11 to 139 nucleons held together by a nuclear force without exchange

N identical fermions move in the three-dimensional continuum at zero total momentum, with H = Σpᵢ²/2m + Σv(rᵢⱼ) over all pairs and v(r) = −57 exp(−0.7r)/r. Units are MeV and fm, with ħ²/m = 41.47. They have four spin–isospin states. Bound the bottom E of the spectrum when these hold 3 + 3 + 3 + 2, 10 + 10 + 9 + 9 or 35 + 35 + 35 + 34 particles.

Bounds are rounded outwards (lower ones down, upper ones up), with each boson energy in the summary rounded up. Gaps come from the printed numbers.

Pairs. At zero total momentum H is the sum over pairs of ap² + v with a = 82.94/N (Hall–Post), so an even pair is above that operator's lowest even level, and an odd pair above its lowest odd one (0 if there is none). Even pairs outnumber odd ones by at most Σ(column − row) over the Young diagram whose columns are the spin populations.
Stars. H is also half the sum, over each choice of a central particle, of the others moving independently around it in ap² + v with a = 41.47/(N − 1) (Lévy-Leblond). They must fill its levels by Pauli's rule. Let Fₙ be the sum of the lowest n states; labels such as 1p count the levels within a partial wave. A spin state with n particles then contributes [(N − n)Fₙ + nFₙ₋₁]/2.
Upper bounds come from determinants of oscillator orbitals, the lowest being exp(−r²/2s), filled in the order x, y, z, xx, xy, xz, yy, …. With Q quanta, their internal kinetic energy is 41.47(Q + (3/2)(N − 1))/2s, and their potential energy is a sum of Talmi integrals Iₖ, the means of v in the densities r²ᵏ exp(−r²/2s). As v is concave in r², any tangent α + λr² lies above it, and that solvable problem bounds E from the same side (envelope theory).

N = 3 + 3 + 3 + 2. At a = 7.54 the even and odd levels are at least −72.82 and −1.78. The diagram gives 5, so at least 25 of the 55 pairs are odd, and E ≥ 30 × (−72.82) + 25 × (−1.78) ≥ −2230. At a = 4.147 the lowest states are at or above −158.83 (1s), −19.17 (2s) and −17.80 (1p ×3), so E ≥ 12 F₃ + 9 F₂ + F₁ = 12 × (−195.80) + 9 × (−178.00) + 1 × (−158.83) ≥ −4111. The determinant has Q = 7 and ⟨H⟩ = 456.17/s + (51/2)I₀ + (41/2)I₁ + 9I₂. At s = 0.27, I₀, I₁, … ≈ −57.00, −30.34, −20.48, so ⟨H⟩ ≈ 1690 − 2260 and E ≤ −570.

N = 10 + 10 + 9 + 9. At a ≈ 2.183 the even and odd levels are at least −333.8 and −58.1. The diagram gives −107, so at least 405 of the 703 pairs are odd, and E ≥ 298 × (−333.8) + 405 × (−58.1) ≥ −123003. At a ≈ 1.121 the lowest states are at or above −685.7 (1s), −144.4 (2s), −143.9 (1p ×3), −47.2 (3s), −46.8 (2p ×3) and −45.9 (1d ×5), so E ≥ 28 F₁₀ + 39 F₉ + 9 F₈ = 28 × (−1495.3) + 39 × (−1449.4) + 9 × (−1402.6) ≥ −111019. The determinant has Q = 56 and ⟨H⟩ = (924781/400)/s + (10697/64)I₀ + (4569/16)I₁ + (1439/32)I₂ + (2125/16)I₃ + (4641/64)I₄. At s = 0.0505, I₀, I₁, … ≈ −167.0335, −100.9510, −75.01755, −60.46366, −50.92730, so ⟨H⟩ ≈ 45781.2 − 71842.7 and E ≤ −26061. The tangent at r = 0.775 has α ≈ −75.7266 and λ ≈ 54.8985, so E ≤ 703α + 111.5√(3151.72λ) ≤ −6855.

N = 35 + 35 + 35 + 34. At a ≈ 0.5967 the even and odd levels are at least −1322 and −302. The diagram gives −2139, so at least 5865 of the 9591 pairs are odd, and E ≥ 3726 × (−1322) + 5865 × (−302) ≥ −6697002. At a ≈ 0.3005 the lowest states are at or above −2664 (1s), −637 (2s, 1p ×3), −263 (3s, 2p ×3), −262 (1d ×5), −133 (4s, 3p ×3), −132 (2d ×5, 1f ×7), −74 (5s, 4p ×3) and −73 (3d ×5), so E ≥ 156 F₃₅ + 105 F₃₄ + 17 F₃₃ = 156 × (−10059) + 105 × (−9986) + 17 × (−9912) ≥ −2786238. The determinant has Q = 416 and ⟨H⟩ = (2583581/200)/s + ⟨V⟩. At s = 0.012, ⟨H⟩ ≈ 1076492 − 1842782 and E ≤ −766290. The tangent at r = 0.444 has α ≈ −155.7457 and λ ≈ 312.7906, so E ≤ 9591α + 623√(11528.66λ) ≤ −310703.

Summary. The first bound puts every pair in the even level. The gap is between the best lower bound and the upper one, relative to the size of the lower bound.
N | no Pauli rule | parity | stars | upper bound | gap
3 + 3 + 3 + 2 | −4006 | −2230 | −4111 | −570 | 74% (parity)
10 + 10 + 9 + 9 | −234662 | −123003 | −111019 | −26061 | 77% (stars)
35 + 35 + 35 + 34 | −12679302 | −6697002 | −2786238 | −766290 | 72% (stars)
Subtracting the energy of a Gaussian state of as many bosons proves that antisymmetry costs at least −2230 + 3112 = 882 for N = 11, −111019 + 195111 = 84092 for N = 38 and −2786238 + 10703616 = 7917378 for N = 139.